Certified correlations of a spin-(½, ½, 1) Heisenberg strip with three sites, two triangles and two squares per cell

Each cell n ∈ ℤ has spins aₙ, bₙ and cₙ of lengths ½, ½ and 1 (ħ = 1), and

H = Σₙ [aₙ·bₙ + aₙ·cₙ + 1.5 aₙ·bₙ₊₁ + bₙ·cₙ + bₙ·aₙ₊₁ + cₙ·aₙ₊₁].

Bound the mean of O = aₙ·cₙ, averaged over n, in every ground state, and then other correlations.

Bounds, including those on probabilities, are rounded outwards (lower ones down, upper ones up). Widths and probabilities come from the printed bounds.

The spectrum of O runs from −1 to 0.5. A matrix-product state of bond dimension χ = 48 has energy at most U = −2.168 per cell. A ground state of H is a trial state for H + tΣₙO, so if that operator's energy is at least L(t), then t⟨O⟩ ≥ L(t) − U.

For t = 1, that operator is the sum of the translates of

K = 1.6 a₂·b₂ − 0.6 a₃·b₃ + 2 a₂·c₂ + 1.5 a₂·b₃ + 0.1 b₁·c₁ + 0.9 b₂·c₂ + 0.5 b₁·a₂ + 0.5 b₂·a₃ + 0.4 c₁·a₂ + 0.6 c₂·a₃.

The lowest sectors of K begin at −2.982 for total spin ½, −2.9961 for 3/2 and −2.981 for 5/2. So ⟨O⟩ ≥ (−2.997 + 2.168)/1 ≥ −0.829.

For t = −2, take

K = −0.5 a₁·b₁ + 1.5 a₂·b₂ − a₁·c₁ + 1.5 a₁·b₂ + b₁·c₁ + b₁·a₂ + c₁·a₂.

For total spin 0, with a₁ + b₁ and a₁ + b₁ + c₁ of lengths (1, 0), (0, 1) or (1, 1), the matrix is [[−5/4, −5/8, 5√2/8], [−5/8, −1/4, 9√2/8], [5√2/8, 9√2/8, −7/8]]. The sectors of K begin at −2.894 for total spin 0, −2.623 for 1, −1.547 for 2 and 1.375 for 3. The lowest is a root of 512λ³ + 1216λ² − 1064λ − 855. So ⟨O⟩ ≤ (−2.894 + 2.168)/(−2) ≤ 0.363.

Averaged over translations, any state's density matrix on the consecutive sites c₁, a₂, b₂, c₂, a₃, b₃, c₃, a₄, b₄ (written c₁…b₄) has equal marginals on its first and last six spins. Minimizing the energy over all such matrices, at round values of t picked with hindsight from the optimization below, gives:

t | L(t) | ⟨O⟩
−1 | −2.113 | ≤ −0.055
−0.5 | −2.117 | ≤ −0.102
−0.2 | −2.1569 | ≤ −0.055
0.2 | −2.2755 | ≥ −0.538
0.5 | −2.438 | ≥ −0.540
1 | −2.879 | ≥ −0.711

With t optimized for each side, and shown rounded, the interval closes as follows. Each row rests on separate certificates, which are not printed. Widths are fractions of the operator's spectral range.

best cluster tried of each length, by L(0) | L(0) | best t (lower, upper) | ⟨O⟩ | width | time
a₁…b₂ | −2.916 | 4.23, −2.82 | −0.984 to 0.285 | 85% | 0.08 s
c₁…b₃ | −2.480 | 1.43, −1.87 | −0.906 to 0.193 | 73% | 0.1 s
b₁…b₃ | −2.368 | 0.722, −1.363 | −0.713 to 0.162 | 58% | 0.1 s
a₁…b₃ | −2.226 | 0.387, −0.535 | −0.566 to −0.076 | 33% | 0.2 s
c₁…b₄ | −2.205 | 0.32, −0.43 | −0.511 to −0.104 | 27% | 1 s

Without any U, c₁…b₄ allows −1 to 0.5; with U = −1.42 (χ = 1), −1 to 0.413; with U = −1.804 (χ = 2), −0.998 to 0.246; with U = −2.068 (χ = 4), −0.738 to 0.045; with U = −2.111 (χ = 8), −0.653 to −0.007.

The same method bounds other means. The last two columns, from the density matrix that gives L(0) and from the trial state, are uncertified.

operator | spectral range | proved on c₁…b₄ | width | at L(0) | trial state
aₙ·bₙ | 1 | −0.172 to 0.034 | 21% | −0.067 | −0.064
aₙ·cₙ | 1.5 | −0.511 to −0.104 | 27% | −0.290 | −0.279
aₙ·bₙ₊₁ | 1 | −0.524 to −0.282 | 24% | −0.412 | −0.390
bₙ·cₙ | 1.5 | −0.836 to −0.433 | 27% | −0.670 | −0.691
bₙ·aₙ₊₁ | 1 | −0.071 to 0.190 | 26% | 0.068 | 0.094
cₙ·aₙ₊₁ | 1.5 | −0.797 to −0.414 | 26% | −0.627 | −0.641
cₙ·bₙ₊₁ | 1.5 | −0.056 to 0.270 | 22% | 0.113 | 0.113
aₙ·aₙ₊₁ | 1 | 0.018 to 0.173 | 16% | 0.106 | 0.104
bₙ·bₙ₊₁ | 1 | −0.059 to 0.142 | 20% | 0.050 | 0.039

These averages over n have consequences. The spins aₙ and cₙ add up to ½ with mean probability 40.2 to 67.4%. The spins aₙ and bₙ₊₁ are entangled for at least some n, as −0.282 < −0.25, the limit for separable states, and form a singlet with mean probability 53.2 to 77.4%. The spins bₙ and cₙ add up to ½ with mean probability 62.2 to 89.1%. The spins cₙ and aₙ₊₁ add up to ½ with mean probability 60.9 to 86.5%. The signs of ⟨aₙ·bₙ⟩, ⟨bₙ·aₙ₊₁⟩, ⟨cₙ·bₙ₊₁⟩ and ⟨bₙ·bₙ₊₁⟩ stay open.